The head of the 3 ← 0 band of ³⁹K⁶⁵Cu

For the ¹Σ⁺ state of ³⁹K⁶⁵Cu, let ρ = r/(2.959 Å) > 0 be the scaled bond length and z = 1 − 1/ρ. At rotational quantum number J, in cm⁻¹,

H_J = 0.07907(−d²/dρ² + J(J + 1)/ρ²) + V, V = 69300z² − 30000z³ − 68000z⁴ + 21000z⁵ + 1300000z⁶.

The constant B = 0.07907 belongs to the reduced mass 24.351 u. V was fitted to CCSD(T)/def2-TZVPP energies from 2.59 to 3.46 Å (rms error 0.3 cm⁻¹ about its unrounded minimum) and made to keep a single well outside that range; the rounded numbers define H_J.

Its eigenvalues are E(v, J), v = 0, 1, …. The R branch has lines R(J) = E(3, J + 1) − E(0, J). Find a J at which they stop rising and turn back, and prove it. All claims are about this model, not about experiment.

Bounds, including derived ones, are rounded outwards (lower ones down, upper ones up). Widths come from the rounded bounds, not all of which are printed.

An uncertified grid solution has rotational constants B₀ = 0.078888 and B₃ = 0.077802. With m = J + 1 the lines are then near 438.54 + 0.15669m − 0.001086m², highest at J ≈ 71.1. The centrifugal term −4Dm³, with D = 0.07907²/69300 = 9.02×10⁻⁸, moves this to 68.7, and the grid's own lines peak at J = 69. A proof needs opposite signs for

R(69) − R(68) = E(3, 70) − E(3, 69) − E(0, 69) + E(0, 68),
R(70) − R(69) = E(3, 71) − E(3, 70) − E(0, 70) + E(0, 69).

Upper bounds alone decide neither. Sharp lower bounds up to v = 3 need a rough one on v = 4. Sturm's theorem gives V ≥ 63000(z − 0.0006)² − 1 on z < 1. This Kratzer potential has the exact levels 63000·0.9994²·(1 − g/n²) − 1, with g = 63000/0.07907 = 796762.362 and n = v + ½ + √(g + (J + ½)²). Hence E(4, 68) ≥ 991.5 (n = 899.739975), E(4, 69) ≥ 1002.1 (n = 899.817046), E(4, 70) ≥ 1012.9 (n = 899.895227) and E(4, 71) ≥ 1023.8 (n = 899.974518).

At J = 70, the 4 functions ρ^(930.6 + k) exp(−920ρ), k = 0, 1, 2, 3, have Ritz values θ = 463.755799, 609.057859, 753.442527, 896.940339, rounded up. The residuals (H − θᵢ)φᵢ of the Ritz vectors have the Gram matrix

G ≈ [0.05290278, −0.4206655, −0.06621338, 0.09197524; −0.4206655, 3.403227, −0.1789498, −0.5059236; −0.06621338, −0.1789498, 8.782413, −1.318570; 0.09197524, −0.5059236, −1.318570, 16.84639].

The distances to 1012.9 are d = 549.1442, 403.8421, 259.4575, 115.9597. Lehmann's lower bounds are the eigenvalues of the matrix form of Temple's formula,

θᵢδᵢⱼ − Gᵢⱼ/√(dᵢdⱼ) ≈ [463.755702, 0.000893, 0.000175, −0.000364; 0.000893, 609.049431, 0.000553, 0.002338; 0.000175, 0.000553, 753.408678, 0.007602; −0.000364, 0.002338, 0.007602, 896.795061],

namely E(0, 70) ≥ 463.755702, E(1, 70) ≥ 609.049431, E(2, 70) ≥ 753.408677 and E(3, 70) ≥ 896.795061.

The table's first two rows take their upper bounds from ρ^930.6 to ρ^933.6, times exp(−920ρ), and each later row adds one power at either end. Widths of enclosures are relative to 2B = 0.15814, the spacing of lines near the band's origin. Bounds that are not printed are kept to 7 decimals. Lehmann's times leave out optimizing the Kratzer potential and the exponents.

lower bounds | width of E(0, 70) | width of E(3, 70) | R(69) − R(68) | R(70) − R(69) | time
Kratzer | 3090% | 13800% | [−27, 27] | [−27, 27] | 200 ms
Lehmann, 4 functions | 0.061% | 92% | [−0.16, 0.15] | [−0.15, 0.15] | 30 ms
Lehmann, 6 functions | 0.00013% | 90% | [−0.15, 0.15] | [−0.15, 0.15] | 30 ms
Lehmann, 8 functions | 6.3×10⁻⁵% | 0.017% | [0.000679, 0.000740] | [−0.001629, −0.001578] | 40 ms
Lehmann, 10 functions | 6.3×10⁻⁵% | 0.0021% | [0.0007044, 0.0007112] | [−0.0016089, −0.0016018] | 50 ms
Lehmann, 12 functions | 6.3×10⁻⁵% | 6.3×10⁻⁵% | [0.0007076, 0.0007080] | [−0.0016055, −0.0016051] | 50 ms

Both signs are first decided with 8 functions. The last row gives

J | E(0, J) | E(3, J + 1) | R(J)
68 | [442.0660096, 442.0660097] | [886.1314269, 886.1314270] | [444.0654172, 444.0654174]
69 | [452.8345658, 452.8345659] | [896.9006909, 896.9006910] | [444.0661250, 444.0661252]
70 | [463.7557073, 463.7557074] | [907.8202271, 907.8202272] | [444.0645197, 444.0645199]

So the R branch of ³⁹K⁶⁵Cu turns back at J = 69, about 5.53 cm⁻¹ above the band's origin. The rigid estimate 71.1 is 2 lines too late, and the corrected one, 68.7, names the right line.

Gaps and ratios use the printed bounds unless stated. Intermediate decimals and uncertified values are each rounded from full precision.